A biaxial molecular magnet of spin 5 in a tilted field: bounds from sums of squares

A giant spin has the anisotropy D S_z² + E′(S_x² − S_y²), with D = −1 and E′ = −0.2, so that z is its easy axis and y its hard one. The Zeeman field is (25, 0, 5). On the 11 states of S = 5, with [S_x, S_y] = iS_z,
H = −0.2 S_x² + 0.2 S_y² − S_z² − 25 S_x − 5 S_z.
Bound the lowest eigenvalue E.

Bounds are rounded outwards (lower ones down, upper ones up). Gaps and percentages come from the printed numbers, unless stated otherwise.

A coherent state along the unit vector n has ⟨S_x²⟩ = 22.5 n_x² + 2.5, so ⟨H⟩ = −4.5 n_x² + 4.5 n_y² − 22.5 n_z² − 125 n_x − 25 n_z − 2.5. At n = (√0.9271, 0, 0.27), E ≤ −135.419. At the unrounded minimum the curvatures of ⟨H⟩/S are 19.253 and 29.540, so harmonic fluctuations would lower its −135.4203 by (√29.540 − √19.253)²/4, to −135.6945 (uncertified). With m the projection on the unrounded best n, the states m = 4 and 3 lie 24.4 and 49.0 above m = 5, and |⟨5|H|3⟩| ≈ 3.83. Mixing m ≥ 3 gives E ≤ −135.7184, m ≥ 1 gives E ≤ −135.7223 and m ≥ −3 gives E ≤ −135.7224.

Berezin–Lieb. H is an integral over coherent-state projectors, which resolve the identity, of a function found by S_x → 6 n_x and S_x² → 6·6.5 n_x² − 3. So E is at least that function's minimum on the sphere. The function is −7.8 n_x² + 7.8 n_y² − 39 n_z² − 150 n_x − 30 n_z + 3. Adding 86.97 (n² − 1) and completing squares, E ≥ 3 − 86.97 − 75²/79.17 − 15²/47.97 ≥ −159.711.

Real squares. Adding 2.58 times the Casimir S_x² + S_y² + S_z² = 30 gives H + 77.4 = 2.38 S_x² + 2.78 S_y² + 1.58 S_z² − 25 S_x − 5 S_z. Completing each square, E ≥ −77.4 − 12.5²/2.38 − 2.5²/1.58 ≥ −147.007. Equality would need the sharp values S_x ≈ 5.25, S_y = 0 and S_z ≈ 1.58, against ΔS_y ΔS_z ≥ |⟨S_x⟩|/2 ≈ 2.625.

Complex squares are positive too, and bring in the commutators:
A = 2.4 S_x + 0.81 iS_y − 11.495, A†A = 5.76 S_x² + 0.6561 S_y² − 55.176 S_x − 1.944 S_z + 132.135025,
B = 1.6 S_z − 2.01 iS_y − 2.095, B†B = 4.0401 S_y² + 2.56 S_z² − 3.216 S_x − 6.704 S_z + 4.389025.
With 2.6 times the Casimir,
H + 78 = 2.4 S_x² + 2.8 S_y² + 1.6 S_z² − 25 S_x − 5 S_z = A†A/2.4 + B†B/1.6 + r S_y² − 11.495²/2.4 − 2.095²/1.6,
where r = 2.8 − 0.81²/2.4 − 2.01²/1.6 ≈ 0.0016 > 0. So E ≥ −78 − 11.495²/2.4 − 2.095²/1.6 ≥ −135.800.

Diagonalization gives E ≤ −135.722402, which is about 0.302 below the best coherent state's −135.4203. Gaps are shares of that 0.302. The ground state's unrounded moments give ⟨A†A/2.4⟩ ≈ 0.055, ⟨B†B/1.6⟩ ≈ 0.018 and ⟨r S_y²⟩ ≈ 0.0032. The harmonic estimate is too high by 9.2%. The best sums of squares of polynomials of degree d in the spin give these bounds, beside the (uncertified) moments of their dual solutions. Each row has its own certificate, which isn't printed, so d = 1 can beat the rounded squares above.
d | operators | E ≥ | gap | ⟨S_x²⟩ | ⟨S_y²⟩ | ⟨S_z²⟩ | ⟨S_x⟩ | ⟨S_z⟩ | time
1 | 4 | −135.795433 | 24% | 23.34 | 1.91 | 4.74 | 4.81 | 1.31 | 20 ms
2 | 9 | −135.722403 | 0.00033% | 23.38 | 2.02 | 4.61 | 4.81 | 1.32 | 50 ms
exact | – | −135.722403 | – | 23.38 | 2.02 | 4.61 | 4.81 | 1.32 | –

For other spins, with the linear terms multiplied by S/5, the energy, that scale and each method's gap are below. The row S = 5 uses the figures above, and the others unrounded ones.
S | E ≤ | scale | Berezin–Lieb | real squares | d = 1 | d = 2
5/2 | −34.454 | 0.133 | 9004% | 4060% | 55% | ≤0.01%
5 | −135.722 | 0.302 | 7943% | 3737% | 24% | 0.00033%
10 | −538.611 | 0.640 | 7498% | 3609% | 11% | ≤0.01%
20 | −2145.798 | 1.31 | 7297% | 3553% | 5.5% | ≤0.01%